O(6) quantum rotors on the honeycomb lattice

Each site of the infinite honeycomb lattice has a unit vector n with 6 components, whose squared angular momentum L² has levels l(l + 4). A site has 3 neighbours.
H = ½ Σ L_i² − 3 Σ_⟨ij⟩ n_i·n_j.
Bound the ground-state energy per site, e.

Bounds are rounded outwards (lower ones down, upper ones up). Gaps come from the printed bounds.

Write the coupling as −(9/2)n·γn, where the matrix γ has 1/3 on bonds. Then −1 ≤ γ ≤ 1, and dropping L² gives e ≥ −9/2. Next give each bond the share |γ_ij| of its ends' kinetic energy. Its ground state is rotation invariant, and there it is |γ_ij| times the pendulum L² − 9 cos θ, with cos θ = n_i·n_j, which is tridiagonal on the zonal harmonics C_l, since cos θ C_l = ((l + 4)C_(l+1) + l C_(l−1))/(2l + 4). Its off-diagonal entries are negative, so putting any positive numbers in place of the C_l bounds it by the least ratio of a row's value to its C_l. Successive ratios C_l/C_(l−1) = 0.251, 0.171, 0.16, 1, 1, … give at least −2.261. The shares add up to ½ per site, so e ≥ −1.131.

Completing a square gives L_i² ≥ div F_i − F_i² for any tangent field F_i. For a matrix B = b(γ), let F_i be the part of (Bn)_i tangent to the sphere, and s = n_i·(Bn)_i. Then L_i² ≥ 5(B_ii − s) + s² − (Bn)_i², and s² − 5s ≥ −25/4. What is left of H is a quadratic form in unit vectors, which its extreme eigenvalue bounds, so
e ≥ (5/2) tr b − 25/8 − ½ max(b² + 9γ),
with the trace taken per site and the maximum over −1 ≤ γ ≤ 1. Closed walks give tr γ² = 3/3² = 1/3, tr γ⁴ = 15/3⁴ and tr γ⁶ = 93/3⁶, while tr γ = tr γ³ = tr γ⁵ = 0.
b = 3.14 − 1.43γ has tr b = 3.14 and b² + 9γ = 9.8596 + 0.0196γ + 2.0449γ² ≤ 11.925, so e ≥ −1.238.
b = 3.24 − 1.51γ − 0.45γ² has tr b = 3.09 and b² + 9γ = 10.4976 − 0.7848γ − 0.6359γ² + 1.359γ³ + 0.2025γ⁴ ≤ 10.642, so e ≥ −0.721.
b = 3.18 − 1.42γ − 0.47γ² − 0.24γ³ has tr b ≈ 3.02333 and b² + 9γ = 10.1124 − 0.0312γ − 0.9728γ² − 0.1916γ³ + 0.9025γ⁴ + 0.2256γ⁵ + 0.0576γ⁶ ≤ 10.113, so e ≥ −0.624.
The spherical model's b = √(9.425 − 9γ) has tr b ≥ 2.9221 by Gauss quadrature, so e ≥ −0.533.

From above, independent rotors with |ψ|² = exp(κ cos θ) have ⟨cos θ⟩ = m(κ) = I₃(κ)/I₂(κ) and energy (5/8)κm − (9/2)m². At κ = 2.2, m = 0.3348 and e ≤ −0.044. Let h = 9γn. The Jastrow state |ψ|² = exp(½β Σ n·h) has, by parts, the energy ((5/8)β − ½)⟨n·h⟩. Take β = 0.33. Given the neighbours, n·h has the mean |h|m(β|h|). As m(x)/x falls, |h| ≤ 9, and ⟨h²⟩ ≥ 27 by Griffiths' inequality, ⟨n·h⟩ ≥ 3m(2.97) ≥ 1.272, and e ≤ −0.373. Let |ψ|² be the distribution of the directions of Gaussian vectors, each component with covariance R = (9 + 1.5 − 9γ)^(−1/2). Their correlation ρ ≥ 0.1833 across bonds gives ⟨n_i·n_j⟩ = (75π/256)ρ ₂F₁(½, ½; 4; ρ²) ≥ 0.1690. The kinetic energy is ⅛ of the Fisher information under rotations, which forgetting the lengths can't raise. So it is at most (15/4)(R_ii (R⁻¹)_ii − 1) ≤ 0.3825, and e ≤ 0.3825 − 9/2 × 0.1690 ≤ −0.378.

The table collects the lower bounds, by the degree of b. Gaps to −0.378 are relative to the best trial state's |e|, 0.378.
method | e ≥ | gap | seconds
single bonds | −1.131 | 199% | –
degree 1 | −1.238 | 228% | 0.006
degree 2 | −0.721 | 91% | 0.008
degree 3 | −0.624 | 65% | 0.01
degree 5 | −0.550 | 46% | 0.02
degree 8 | −0.536 | 42% | 0.05
square root | −0.533 | 41% | 0.1
So −0.533 ≤ e ≤ −0.378. Second-order perturbation theory gives −(3/2 × 9)/30 ≈ −0.450, which isn't excluded. Spin waves give −9/2 + 5/2 × 2.833 ≈ 2.58, above a trial state.

With the coupling scaled, and the better lower bound's gap relative to the size of the upper bound:
factor | e ≥ (bonds) | e ≥ (square root) | e ≤ | state | gap
1/8 | −0.02105 | −0.00844 | −0.00700 | Jastrow | 21%
1/4 | −0.0832 | −0.0337 | −0.0276 | Jastrow | 22%
1/2 | −0.3198 | −0.1342 | −0.1059 | Jastrow | 27%
2 | −3.48 | −2.11 | −1.53 | Gaussian | 38%
4 | −9.40 | −6.96 | −5.88 | product | 18%
16 | −52.85 | −46.80 | −44.84 | product | 4.4%